Anticommutators of three-fermion operators for the Hubbard model on an infinite decorated chain of three sites per cell

The number of electrons is free. h is the hopping below for each spin, plus U(n↑ − ½)(n↓ − ½) on each site of one cell. H is the sum of h over all shifts of the site numbers by multiples of 3. Enclose the ground-state energy per cell, e₀, for
  (a) the hopping (−4c₁†c₃ − 4c₁†c₄ − 4c₂†c₃ − c₂†c₅ − c₃†c₅ − 2c₃†c₆ + h.c.), with U = 8
  (b) the hopping (−3c₁†c₃ − c₁†c₄ − 3c₂†c₃ − c₂†c₅ − 2c₃†c₅ − c₃†c₆ + h.c.), with U = 8, 32, 8 site by site
  (c) the hopping (−4c₁†c₃ − 2c₁†c₄ − 2c₂†c₃ − 3c₂†c₅ − 3c₃†c₅ − 2c₃†c₆ + h.c.), with U = 32
  (d) the hopping (−2c₁†c₃ − c₁†c₄ − 3c₂†c₃ − c₂†c₅ − 3c₃†c₅ − c₃†c₆ + h.c.), with U = 8

Bounds are rounded outwards (lower ones down, upper ones up). Percentages come from the rounded numbers as printed.

(a) For the annihilator χ of one site and spin, let ζ = 2n − 1 for the opposite spin there. Let η be (U/8)ζχ plus each neighbour's annihilator times a share of that bond's hopping. Then η†η + ηη† is the number r², the sum of the squared coefficients. With A = rχ + η and B = rχ − η, A†A + BB† = 2r(r + K), where K is the site's shares of the bonds plus half its interaction. So K ≥ −r. Take, for one translate of each site,
  at c₄, η = ζc₄ − 2c₁ − 2c₆ − 2c₇, r² = 1 + 4 + 4 + 4 = 13
  at c₅, η = ζc₅ − (1/2)c₂ − (1/2)c₃ − c₆ − (1/2)c₈, r² = 1 + 1/4 + 1/4 + 1 + 1/4 = 11/4
  at c₆, η = ζc₆ − c₃ − 2c₄ − 3c₅ − (1/2)c₈ − c₉, r² = 1 + 1 + 4 + 9 + 1/4 + 1 = 65/4
Each bond's two shares add up to its hopping, so H is the sum of the K over sites and spins, and e₀ ≥ −2(√13 + √11/2 + √65/2) = −√11 − 2√13 − √65 ≥ −18.5900.

For an upper bound, use a product of dimers, between which hopping has mean 0. A dimer with hopping t and repulsions U and U′ has the ground-state energy −√(4t² + (U + U′)²/16), and a lone electron has −U/4. Take the dimers 2–3, 4–7 and 5–6, repeated every six sites. Averaging over two cells, e₀ ≤ (−√(64 + 16) − √(64 + 16) − √(64 + 16))/2 = −6√5 ≤ −13.4164.

Hence −18.5900 ≤ e₀ ≤ −13.4164, a gap of 70% of the trial energy's depth below the level of separate atoms (at −6).

(b) Take, for one translate of each site,
  at c₄, η = ζc₄ − (1/2)c₁ − c₆ − (1/2)c₇, r² = 1 + 1/4 + 1 + 1/4 = 5/2
  at c₅, η = 4ζc₅ − (1/2)c₂ − (3/2)c₃ − 2c₆ − (1/2)c₈, r² = 16 + 1/4 + 9/4 + 4 + 1/4 = 91/4
  at c₆, η = ζc₆ − (1/2)c₃ − 2c₄ − c₅ − (1/2)c₈ − (1/2)c₉, r² = 1 + 1/4 + 4 + 1 + 1/4 + 1/4 = 27/4
So e₀ ≥ −2(√10/2 + √91/2 + 3√3/2) = −3√3 − √10 − √91 ≥ −17.8979.

Take the dimers 1–3, 4–6 and 5–8, repeated every six sites. Averaging over two cells, e₀ ≤ (−√(36 + 16) − √(36 + 16) − √(4 + 256))/2 = −2√13 − √65 ≤ −15.2733.

Hence −17.8979 ≤ e₀ ≤ −15.2733, a gap of 80% of the trial energy's depth below the level of separate atoms (at −12).

(c) Take, for one translate of each site,
  at c₄, η = 4ζc₄ − c₁ − 2c₆ − c₇, r² = 16 + 1 + 4 + 1 = 22
  at c₅, η = 4ζc₅ − (3/2)c₂ − (3/2)c₃ − c₆ − (3/2)c₈, r² = 16 + 9/4 + 9/4 + 1 + 9/4 = 95/4
  at c₆, η = 4ζc₆ − c₃ − 2c₄ − c₅ − (3/2)c₈ − c₉, r² = 16 + 1 + 4 + 1 + 9/4 + 1 = 101/4
So e₀ ≥ −2(√22 + √95/2 + √101/2) = −2√22 − √95 − √101 ≥ −29.1776.

Take the dimers 1–3, 4–6 and 5–8, repeated every six sites. Averaging over two cells, e₀ ≤ (−√(64 + 256) − √(64 + 256) − √(36 + 256))/2 = −8√5 − √73 ≤ −26.4325.

Hence −29.1776 ≤ e₀ ≤ −26.4325, a gap of 113% of the trial energy's depth below the level of separate atoms (at −24).

(d) Take, for one translate of each site,
  at c₄, η = ζc₄ − (1/2)c₁ − (1/2)c₆ − (1/2)c₇, r² = 1 + 1/4 + 1/4 + 1/4 = 7/4
  at c₅, η = ζc₅ − (1/2)c₂ − c₃ − c₆ − (1/2)c₈, r² = 1 + 1/4 + 1 + 1 + 1/4 = 7/2
  at c₆, η = ζc₆ − (1/2)c₃ − (3/2)c₄ − 2c₅ − 2c₈ − (1/2)c₉, r² = 1 + 1/4 + 9/4 + 4 + 4 + 1/4 = 47/4
So e₀ ≥ −2(√7/2 + √14/2 + √47/2) = −√7 − √14 − √47 ≥ −13.2431.

Take the dimers 2–3, 4–7 and 5–6, repeated every six sites. Averaging over two cells, e₀ ≤ (−√(36 + 16) − √(4 + 16) − √(36 + 16))/2 = −√5 − 2√13 ≤ −9.4471.

Hence −13.2431 ≤ e₀ ≤ −9.4471, a gap of 110% of the trial energy's depth below the level of separate atoms (at −6).